The dipole moment μ_y of juglone from density matrices under an energy cap

Juglone, C₁₀H₆O₃, has the SMILES O=C1C=CC(=O)c2c(O)cccc12, whose order numbers its heavy atoms. It is held planar, with these (y, z) in Å: O1 (−1.76, 2.61), C2 (−0.74, 1.93), C3 (0.59, 2.59), C4 (1.74, 1.88), C5 (1.74, 0.41), O6 (2.82, −0.20), C7 (0.45, −0.29), C8 (0.41, −1.71), O9 (1.51, −2.46), C10 (−0.84, −2.36), C11 (−2.02, −1.62), C12 (−1.99, −0.22), C13 (−0.77, 0.44), H on O9 (2.29, −1.83). The other hydrogens lie on the outer bisectors, with C–H = 1.09 Å. Ĥ is the Coulomb Hamiltonian of 8 of its 14 valence π electrons (82 electrons in all are frozen) in 8 orbitals: π₄² π₅² π₆² π₇² of Hartree–Fock (RHF) in 6-31G, and the lowest 4 of the 6 virtual π combinations closest to the STO-3G space. Its rounded integrals define a finite-basis problem, not the continuum one. Energies are in mEh, with totals counted from E(RHF) = −606.511 Eh. The Fock levels are π₄ −496 (18% each on C12 and O9), π₅ −415 (37% on C4), π₆ −377 (26% each on C11 and C7), π₇ −337 (27% on C12), π₈ 48, π₉ 171 (25% on C8), π₁₀ 192 (19% on C3) and π₁₁ 270 (21% on C5). Percentages are uncertified weights of orbitals on atoms and, below, of vectors in excitations i → a of the RHF determinant (only the largest are listed).

ψ is the lowest of 1764 ¹A′ states (in Cs), and A is the dipole moment μ_y, Σqy over all charges q, about the centre of nuclear charge (in D). Operators are projected on these states. Enclose ⟨A⟩ in ψ by semidefinite programs over the 1108 elements of the one- and two-electron density matrices, given the electron number N, the spin S and an upper bound U on the energy. Bounds are rounded outwards. Widths are taken from the printed bounds; other table entries, intermediate steps and diagnostics use unrounded values.

The one-electron matrix of A has the rounded eigenvalues −9.42, −4.96, −2.78, 0.33, 1.74, 5.73, 7.41, 9.66, and the frozen electrons add −11.95. Filling the unrounded ones from either end with 4 pairs gives A₋ = −45.7 ≤ A ≤ A₊ = 37.2. Shell by shell, RHF gives −11.952 (frozen electrons) + 2×3.768 (π₄) − 2×4.384 (π₅) + 2×3.449 (π₆) + 2×2.670 (π₇) ≈ −0.9. Every state has ⟨O†O⟩ ≥ 0 for O ~ aa (D), a†a† (Q) and a†a (G), and ⟨O†O + OO†⟩ ≥ 0 for aaa (T1). For O ~ a†a that keep its spin and spatial symmetry, the eigenstate ψ also obeys 28 Brillouin equations ⟨[Ĥ, O]⟩ = 0 (B) and, being the lowest, stability, ⟨[O†, [Ĥ, O]]⟩ ≥ 0 (St). So ⟨A⟩ lies between the extremes of A over all density matrices that pass these tests and have ⟨Ĥ⟩ ≤ U; no gap is needed. With U = −48.04, from full CI, verified dual solutions give these intervals, whose widths are in units of 0.0517, the distance from RHF's −0.9447 to the uncertified true −0.8930:
conditions | largest block | seconds | energy ≥ | ⟨A⟩ | width
D and occupations ≤ 2 | 36 | 1.4 | −1494 | [−40.4, 35.5] | 1500
DQ | 36 | 1.6 | −326 | [−13.2, 8.5] | 420
DQG | 64 | 3.4 | −61 | [−4.3, 2.1] | 120
DQG + B | 64 | 3.2 | −61 | [−2.2, −0.1] | 41
DQG + T1 | 168 | 9.9 | −52.3 | [−2.7, 0.9] | 70
DQG + T1 + B | 168 | 8.7 | −52.3 | [−1.37, −0.50] | 17

B removes 67% of the DQG width. It cannot raise the energy bound, since the relaxed set is closed under orbital rotations. T1 takes the distance from that bound to U from 12.96 to 4.26, for which a square-root law predicts a width of 6.4×√(4.26/12.96) ≈ 3.7; it is 3.6. Keeping occupations between 0 and 2, DQG + B gives [−2.8, 0.2] without D, [−2.6, 0.2] without Q and [−10.6, 5.2] without G.

On states of this N and S, with the squares O†O sorted by O's spin, the DQG certificates read, with rounded multipliers, A + 4.3 ⪰ 0.122(U − Ĥ) + squares, whose mean in ψ includes 51% from singlet G, 19% from triplet G and 12% from singlet Q; and 2.1 − A ⪰ 0.121(U − Ĥ) + squares, whose mean in ψ includes 49% from singlet G, 22% from triplet G and 13% from singlet Q. DQG's extreme one-electron density matrices (uncertified) differ most in:
element | of A | at the minimum | in ψ | at the maximum
π₅–π₈ | 3.88 | −0.118 | 0.002 | 0.135
π₆–π₈ | 2.67 | −0.119 | 0.009 | 0.096
π₇–π₁₁ | 2.83 | −0.077 | −0.006 | 0.061
π₇–π₈ | 1.07 | −0.093 | 0.001 | 0.030
The minimum has |⟨[Ĥ, O]⟩| = 110 for the rotation of π₅ into π₈, and a violated doublet T1 condition, led by a(π₅) a(π₅) a(π₁₁). The maximum has |⟨[Ĥ, O]⟩| = 130 for the rotation of π₅ into π₈, and a violated doublet T1 condition, led by a(π₅) a(π₅) a(π₈).

Looser caps give these intervals, beside the extremes over genuine states under the same cap:
cap U | all ¹A′ states (uncertified) | DQG | DQG + B | DQG + B + St
none | – | [−45.7, 37.2] | [−35.7, 29.1] | [−21.3, 15.5]
0 (RHF) | [−7.0, 5.1] | [−8.0, 5.8] | [−3.9, 1.2] | [−3.9, 1.2]
−45.5 (CISD) | [−2.3, 0.5] | [−4.6, 2.4] | [−2.3, 0.0] | [−2.3, 0.0]
−48.04 (full CI) | [−0.95, −0.84] | [−4.3, 2.1] | [−2.2, −0.1] | [−2.2, −0.1]

Under the RHF and CISD caps, DQG + B gives a narrower interval than perfect knowledge of which density matrices belong to states would. With no cap, B and St leave 44% of DQG's interval, and B alone 78%. Every interval contains the RHF value, −0.945, so the direction of the correlation shift is not decided. ⟨A⟩ is negative, as DQG + B is the first to prove.